Nine impenetrable particles of unequal masses

Point particles of masses 3, 1, 1, 6, 2, 2, 3, 2 and 6 keep that order in a hard box of length 1. H = −Σ(1/mᵢ)∂ᵢ², and ψ vanishes at every contact, so this is a billiard in a 9-simplex. Bound its ground energy E, in units of π².

Bounds are rounded outwards (lower ones down, upper ones up). Percentages come from the printed bounds.

Equal masses m are free fermions with E = 285/m, and adding mass lowers E, so 95/2 ≤ E ≤ 285.

Let s₀, …, s₉ be the gaps. Their product φ is positive, and its local energy Hφ/φ, whose minimum is a lower bound (Barta), is 2/(3s₀s₁) + 2/(s₁s₂) + 2/(s₂s₃) + 1/(3s₃s₄) + 1/(s₄s₅) + 1/(s₅s₆) + 2/(3s₆s₇) + 1/(s₇s₈) + 1/(3s₈s₉). Apply AM–GM with the weights (6, 7, 8, 2, 6, 5, 4, 6, 4)/48. The resulting monomial is least at s = (6, 13, 15, 10, 8, 11, 9, 10, 10, 4)/96, so π²E ≥ 8×48³/(4⁴·6⁶·7⁷·8¹⁶·9⁹·10³⁵·11¹¹·12¹⁸·13¹³·15¹⁵·18⁶·24⁴)^(1/48), or E ≥ 77.30.

Dropping the kinetic energy of every (k + 1)-th particle turns it into a wall that may stand anywhere. A block between walls costs e/length², and by Hölder the blocks together cost at least (Σ∛e)³. Unequal blocks are triangles and tetrahedra, certified by finite elements. Their e and all cube roots are rounded down.

k | frozen particles | blocks' masses and e | cost
1 | 1, 3, 5, 7, 9 | (1) 1; (6) 1/6; (2) 1/2; (2) 1/2 | (1 + 0.550 + 0.793 + 0.793)³ ≥ 30.84
1 | 2, 4, 6, 8 | (3) 1/3; (1) 1; (2) 1/2; (3) 1/3; (6) 1/6 | (0.693 + 1 + 0.793 + 0.693 + 0.550)³ ≥ 51.85
2 | 1, 4, 7 | (1, 1) 5; (2, 2) 5/2; (2, 6) 1.555 | (1.709 + 1.357 + 1.158)³ ≥ 75.36
2 | 2, 5, 8 | (3) 1/3; (1, 6) 2.475; (2, 3) 2.062; (6) 1/6 | (0.693 + 1.352 + 1.272 + 0.550)³ ≥ 57.82
2 | 3, 6, 9 | (3, 1) 3.111; (6, 2) 1.555; (3, 2) 2.062 | (1.459 + 1.158 + 1.272)³ ≥ 58.81
3 | 1, 5, 9 | (1, 1, 6) 8.718; (2, 3, 2) 6.265 | (2.058 + 1.843)³ ≥ 59.36
3 | 2, 6 | (3) 1/3; (1, 6, 2) 7.398; (3, 2, 6) 4.358 | (0.693 + 1.948 + 1.633)³ ≥ 78.07
3 | 3, 7 | (3, 1) 3.111; (6, 2, 2) 5.063; (2, 6) 1.555 | (1.459 + 1.717 + 1.158)³ ≥ 81.40
3 | 4, 8 | (3, 1, 1) 10.12; (2, 2, 3) 6.125; (6) 1/6 | (2.163 + 1.829 + 0.550)³ ≥ 93.70

Each particle moves in k of its k + 1 rows, so E ≥ 30.84 + 51.85 ≥ 82.69, E ≥ (75.36 + 57.82 + 58.81)/2 ≥ 95.99 and E ≥ (59.36 + 78.07 + 81.40 + 93.70)/3 ≥ 104.1. From above, try Πsᵃ, with a power a for each gap.

gap | adjacent Σ1/m | a | Σ(1/m)/(2a − 1) | mean s
s₀ | 1/3 | 1 | 1/3 | 3/38.5 = 0.078
s₁ | 1/3 + 1 = 4/3 | 7/4 | 8/15 | 4.5/38.5 = 0.117
s₂ | 1 + 1 = 2 | 2 | 2/3 | 5/38.5 = 0.130
s₃ | 1 + 1/6 = 7/6 | 3/2 | 7/12 | 4/38.5 = 0.104
s₄ | 1/6 + 1/2 = 2/3 | 5/4 | 4/9 | 3.5/38.5 = 0.091
s₅ | 1/2 + 1/2 = 1 | 3/2 | 1/2 | 4/38.5 = 0.104
s₆ | 1/2 + 1/3 = 5/6 | 3/2 | 5/12 | 4/38.5 = 0.104
s₇ | 1/3 + 1/2 = 5/6 | 3/2 | 5/12 | 4/38.5 = 0.104
s₈ | 1/2 + 1/6 = 2/3 | 5/4 | 4/9 | 3.5/38.5 = 0.091
s₉ | 1/6 | 1 | 1/6 | 3/38.5 = 0.078

With Σ(2a + 1) = 38.5 and the fourth column's sum, Dirichlet's integral gives π²E ≤ 37.5×36.5×(811/180)/4. A polynomial factor improves on it:

degree | terms | E ≤ | excess over 104.1 | time
0 | 1 | 156.3 | 50% | 8 ms
1 | 10 | 153.2 | 47% | 8 ms
2 | 55 | 142.0 | 36% | 20 ms
3 | 220 | 138.4 | 33% | 0.1 s

So 104.1 ≤ E ≤ 138.4, where the lower bound is that of k = 3. The last trial state has the mean gaps (0.076, 0.119, 0.137, 0.113, 0.093, 0.107, 0.101, 0.100, 0.092, 0.062).